Bottom of the lowest band, from local energies, in a hexagonal lattice with space group P3c1

A particle in the infinite continuum has H = −∇² + V, where

V = 2 C₁ − 2.5 C₂
C₁ = sin(x + 2z) − sin(y − 2z) − sin(x − y − 2z)
C₂ = [sin(2x − y) − sin(x − 2y) − sin(x + y)] sin z

The coordinates are the phases bᵢ·r of the cell's reciprocal basis, so ∇² = ∂x² + ∂x∂y + ∂y² + 0.25∂z², with energies in units of ħ²b₁²/2m. Reciprocal vectors G = (h, j, l) have integer entries, and |G|² = h² + hj + j² + 0.25l². Bound the least energy E₀, which is measured from V's mean.

Bounds are rounded outwards (lower ones down, upper ones up). Percentages come from the printed numbers.

Term by term V ≥ −(2×3 + 2.5×3) = −13.5, and subdividing the cell proves V ≥ v = −7.02. To improve on E₀ ≥ −7.02, write H = (∇ + ∇S)†·(∇ + ∇S) + ε, with S real and periodic. Here ε = V + ∇²S − |∇S|² is the local energy of exp(−S). The first term is nonnegative and annihilates exp(−S), so min ε ≤ E₀ ≤ max ε (Barta).

Build S from C₁ and C₂. Each symmetrized wave C below has −∇²C = tC, so its coefficient in ∇Cᵢ·∇Cⱼ is that in CᵢCⱼ times (tᵢ + tⱼ − t)/2.

wave | t | size at most
C₁ | 2 | 3
C₂ | 3.25 | 3
C₃ = cos 2z | 1 | 1
C₄ = cos(2x − y) + cos(x − 2y) + cos(x + y) | 3 | 3
C₅ = [cos(2x − y) + cos(x − 2y) + cos(x + y)] cos 2z | 4 | 3
C₆ = cos(x − 4z) + cos(y + 4z) + cos(x − y + 4z) | 5 | 3
C₇ = sin(3x − 2y − z) + sin(3x − y + z) − sin(2x − 3y − z) − sin(2x + y + z) − sin(x − 3y + z) − sin(x + 2y − z) | 7.25 | 6
C₈ = cos(2x + 4z) + cos(2y − 4z) + cos(2x − 2y − 4z) | 8 | 3
C₉ = cos 3x + cos 3y + cos(3x − 3y) | 9 | 3
C₁₀ = sin(3x − 2y − 3z) + sin(3x − y + 3z) − sin(2x − 3y − 3z) − sin(2x + y + 3z) − sin(x − 3y + 3z) − sin(x + 2y − 3z) | 9.25 | 6
C₁₁ = cos(3x + 2z) + cos(3y − 2z) + cos(3x − 3y − 2z) | 10 | 3
C₁₂ = cos(3x − 2z) + cos(3y + 2z) + cos(3x − 3y + 2z) | 10 | 3
C₁₃ = cos(4x − 2y) + cos(2x − 4y) + cos(2x + 2y) | 12 | 3
C₁₄ = [cos(4x − 2y) + cos(2x − 4y) + cos(2x + 2y)] cos 2z | 13 | 3

C₁² = 3/2 + C₄ − C₆ − (1/2) C₈, so |∇C₁|² = 3 + (1/2) C₄ + (1/2) C₆ + C₈
C₁C₂ = (1/4) C₇ − (1/4) C₁₀, so ∇C₁·∇C₂ = −(1/4) C₇ + (1/2) C₁₀
C₂² = 3/4 − (3/4) C₃ − (1/2) C₄ + (1/2) C₅ + (1/2) C₉ − (1/4) C₁₁ − (1/4) C₁₂ − (1/4) C₁₃ + (1/4) C₁₄, so |∇C₂|² = 39/16 − (33/16) C₃ − (7/8) C₄ + (5/8) C₅ − (5/8) C₉ + (7/16) C₁₁ + (7/16) C₁₂ + (11/16) C₁₃ − (13/16) C₁₄

For S = s₁C₁ + s₂C₂, ε has mean −3 s₁² − 2.4375 s₂², and its terms include C₁ times 2 − 2 s₁ and C₂ times −2.5 − 3.25 s₂.

The coefficients 1 and −10/13 would make ∇²S cancel V. Tuned for a term-by-term estimate, S = 0.29 C₁ − 0.22 C₂ gives
ε = −0.370275 + 1.42 C₁ − 1.785 C₂ + 0.099825 C₃ + 0.0003 C₄ − 0.03025 C₅ − 0.04205 C₆ − 0.0319 C₇ − 0.0841 C₈ + 0.03025 C₉ + 0.0638 C₁₀ − 0.021175 C₁₁ − 0.021175 C₁₂ − 0.033275 C₁₃ + 0.039325 C₁₄.
The waves add up to at most 11.195 in size, so E₀ ≥ −11.57, which is no better than v.

Tuned for the true minimum, S = 0.37 C₁ − 0.39 C₂ gives
ε = −0.78144375 + 1.26 C₁ − 1.2325 C₂ + 0.31370625 C₃ + 0.0646375 C₄ − 0.0950625 C₅ − 0.06845 C₆ − 0.07215 C₇ − 0.1369 C₈ + 0.0950625 C₉ + 0.1443 C₁₀ − 0.06654375 C₁₁ − 0.06654375 C₁₂ − 0.10456875 C₁₃ + 0.12358125 C₁₄.
Subdivision proves −3.85 ≤ ε ≤ 3.8 everywhere.

Since min ε is concave in S, it can be maximized numerically, and then proved by subdivision. The listed waves join S in order of their terms' sizes in the last ε above. The shortfall is measured from the upper end of −2.856 ≤ E₀ ≤ −2.855, which Ritz's method and a Schur complement give in 450 fully symmetric functions (the ground state is positive, so it has that symmetry).

waves in S | rounded coefficients of C₁, C₂ | E₀ ≥ | relative shortfall | time
C₁ and C₂ | 0.36, −0.39 | −3.847 | 35% | 0.4 s
+ C₇, C₁₀ | 0.37, −0.39 | −3.800 | 33% | 1.1 s
+ C₃, C₈, C₁₄ | 0.55, −0.44 | −3.496 | 22% | 5.0 s
+ C₄, C₅, C₆, C₉, C₁₁, C₁₂, C₁₃ | 0.54, −0.50 | −3.152 | 10% | 0.8 s
+ 14 more from the previous row's ε | 0.54, −0.52 | −3.075 | 7.7% | 1.3 s

Add one wave to C₁ and C₂ and optimize again, for six of the twelve others. C₃ with a rounded coefficient of 0.16 gives E₀ ≥ −3.726 (removing 12% of the shortfall), C₈ with −0.012 gives −3.719 (13%), C₁₀ with −0.0064 gives −3.807 (4.0%), C₁₃ with −0.011 gives −3.623 (23%) and C₁₄ with 0.0091 gives −3.707 (14%). C₇ removes little or nothing.

Second-order perturbation theory gives −2²×(3/2)/2 − 2.5²×(3/4)/3.25 ≈ −4.442, which is provably too low, by about 56% of |E₀|.